Sums of squares for the gap of a 5-state chain with a matrix-product ground state

On an infinite chain with the states |0⟩, |1⟩, |2⟩, |3⟩, |4⟩, Ω has amplitudes ⋯A(s₁)A(s₂)⋯, where
A(0) = [[0,0,0], [0,0,0], [1,0,0]]
A(1) = [[0,1,0], [0,0,0], [0,0,0]]
A(2) = [[0,1,0], [0,0,1], [0,0,0]]
A(3) = [[1,0,0], [0,0,0], [0,0,−1]]
A(4) = [[0,0,1], [1,0,0], [0,1,0]]
In H = Σhᵢ, each h projects 2 adjacent sites on the kernel of their density matrix in Ω. Bound the bulk gap Δ.

All bounds are rounded outwards (lower ones down, upper ones up). The percentage width comes from the printed bounds.

The entries of A(s₁)A(s₂) give the 2-site states that occur in Ω:
(1,1): |14⟩ + |24⟩ + |33⟩ + |40⟩
(1,2): |31⟩ + |32⟩ + |44⟩
(1,3): |12⟩ + |22⟩ + |34⟩ − |43⟩
(2,1): |20⟩ + |43⟩
(2,2): |24⟩ + |41⟩ + |42⟩
(2,3): −|23⟩ + |44⟩
(3,1): |03⟩ − |30⟩ + |44⟩
(3,2): |01⟩ + |02⟩ − |34⟩
(3,3): |04⟩ + |33⟩ + |42⟩
They span 9 of 25 dimensions. Products of length 2 span all 3×3 matrices and 3 sites have exactly 9 zero-energy states. So on any longer stretch those differ only by their end indices, and Ω is the infinite chain's only one. The range of h, split into the parts P that it does not mix, is the orthogonal complement, spanned by these orthogonal vectors (squared norms in brackets):
P₁: φ₁ = |00⟩ (1); φ₂ = |10⟩ (1); φ₃ = |11⟩ (1); φ₄ = |13⟩ (1); φ₅ = |21⟩ (1)
P₂: φ₆ = |01⟩ − |02⟩ (2); φ₇ = |12⟩ − |22⟩ (2); φ₈ = |01⟩ + |02⟩ − |12⟩ − |22⟩ + 2|34⟩ (8); φ₉ = |01⟩ + |02⟩ + 3|12⟩ − 8|20⟩ + 3|22⟩ + 2|34⟩ + 8|43⟩ (152)
P₃: φ₁₀ = |03⟩ + |30⟩ (2); φ₁₁ = |31⟩ − |32⟩ (2); φ₁₂ = |03⟩ − 2|23⟩ − |30⟩ + |31⟩ + |32⟩ − 2|44⟩ (12)
P₄: φ₁₃ = |14⟩ − |40⟩ (2); φ₁₄ = |04⟩ + |41⟩ − |42⟩ (3); φ₁₅ = |04⟩ + |24⟩ − |33⟩ − |41⟩ (4); φ₁₆ = |04⟩ + 3|14⟩ − 3|24⟩ − 3|33⟩ + 3|40⟩ + |41⟩ + 2|42⟩ (42)

The transfer map E(X) = ΣA(s)XA(s)ᵀ is [[1,2,1], [1,0,1], [1,1,1]] on X₁₁,X₂₂,X₃₃ and [[0,1,1], [1,0,0], [0,1,−1]] on X₁₂,X₂₃,X₃₁ (likewise transposed). From (x + 1)x(x − 3)(x³ + x² − x − 2)² = 0 its top eigenvalue is λ = 3, with left eigenvector L = diag(1, 1, 1) and right R = diag(5, 3, 4). The next in modulus is 1.29e^(±0.83πi), so the correlation length is 1.18.

Upper bound. Superpose, with phases zˣ = e^(ikx), the states in which site x has B in place of A, where B(0) = 0, B(1) = 0, B(2) = e₁₃ + 2e₂₁, B(3) = −2e₃₁, B(4) = 3e₁₁ in matrix units eᵢⱼ. A term of H feels only the copies with B under it, and each φ with N ≠ 0 contributes:
φ | N = ⟨φ|BA + zAB⟩ | tr(N†LNR)/‖φ‖²
φ₅ | 2e₂₂ | 12
φ₆ | −ze₃₃ | 2
φ₇ | −2e₂₂ | 6
φ₈ | 2ze₁₁ − 2e₂₂ + (−4+z)e₃₃ | 25/2 − 4 cos k
φ₉ | (16+2z)e₁₁ + 6e₂₂ + (−4+z)e₃₃ | 369/38 + (36/19) cos k
φ₁₁ | −ze₁₃ | 2
φ₁₂ | (−4+z)e₁₃ + (−4−2z)e₂₁ − 4e₃₂ | 18 + 4 cos k
φ₁₄ | −ze₂₃ + ze₃₁ | 3
φ₁₅ | −2e₁₂ + 2e₂₃ + (2+z)e₃₁ | 53/4 + 5 cos k
φ₁₆ | 6e₁₂ + (−6+2z)e₂₃ + (6+z)e₃₁ | 151/14 − (6/7) cos k
The sum 47479/532 + (803/133) cos k, over λ²tr(LR) = 108, is the energy per site: 0.7705 at k = π. Copies 0,1,2,3 sites apart overlap by 89/36, −35/54, 89/324, 53/972, and the Fourier sum of all overlaps is the squared norm per site, 821/204. So Δ ≤ 0.192. The single mode Σₓe^(ikx)(Oₓ − ⟨O⟩)Ω with O = |4⟩⟨0| and k = 0 gives 0.525. Optimizing B on 1, 2, 3 sites (36, 180, 900 parameters, 9 s) gives Δ ≤ 0.168, 0.141, 0.136 at k = 5π/6, 41π/48, 41π/48.

Lower bounds. Let εₘ be the least nonzero level of m consecutive terms with open ends. Terms more than 1 apart commute, so their products are ≥ 0, and ‖h‖ ≤ 1. Squaring the block and adding its translates, as Knabe did, then gives Δ ≥ (mεₘ − 1)/(m − 1), which no length below makes positive. More flexibly, a semidefinite program makes Σᵢⱼhᵢhⱼ/(m − |i − j|) − γΣhᵢ/m + Y⊗1 − 1⊗Y ≥ 0 on the block, where Y acts on the excited states of m − 1 terms, within each class of strings that they connect. Over all translates Y cancels and only distant products are missing, so H² ≥ γH and Δ ≥ γ.
m | largest matrix | εₘ ≥ | unknowns in Y | γ | seconds
2 | 41 | 0.0658 | 31 | fails (≈ −0.64) | 0.08
3 | 211 | 0.1114 | 2010 | 0.0466 | 4

What mattered at m = 3. Each version of that inequality is limited by a worst block state (uncertified), whose products at distance 0, 1, … add up to about the best γ, in units of its energy. With Y = 0 it has 26, 52, 22% of its energy on successive terms, whereas Y forces equal shares.
version | % of its energy in the leading parts of h | products by distance | γ
Y = 0 | P₂: 34, P₄: 29, P₁: 19, P₃: 18 | 1.000, −1.340, 0.049 | none
no products beyond distance 1 | P₄: 30, P₂: 27, P₃: 26, P₁: 17 | 1.000, −1.223 | none
full | P₄: 31, P₂: 28, P₃: 22, P₁: 19 | 1.0000, −1.0303, 0.0770 | 0.0466
The best trial state puts 17, 33, 20, 30% of its energy in P₁, P₂, P₃, P₄.

So 0.0466 ≤ Δ ≤ 0.136, a width of 66% of the upper bound. A ring of 6 sites has gap 0.146 (uncertified), but these bounds are for the infinite chain.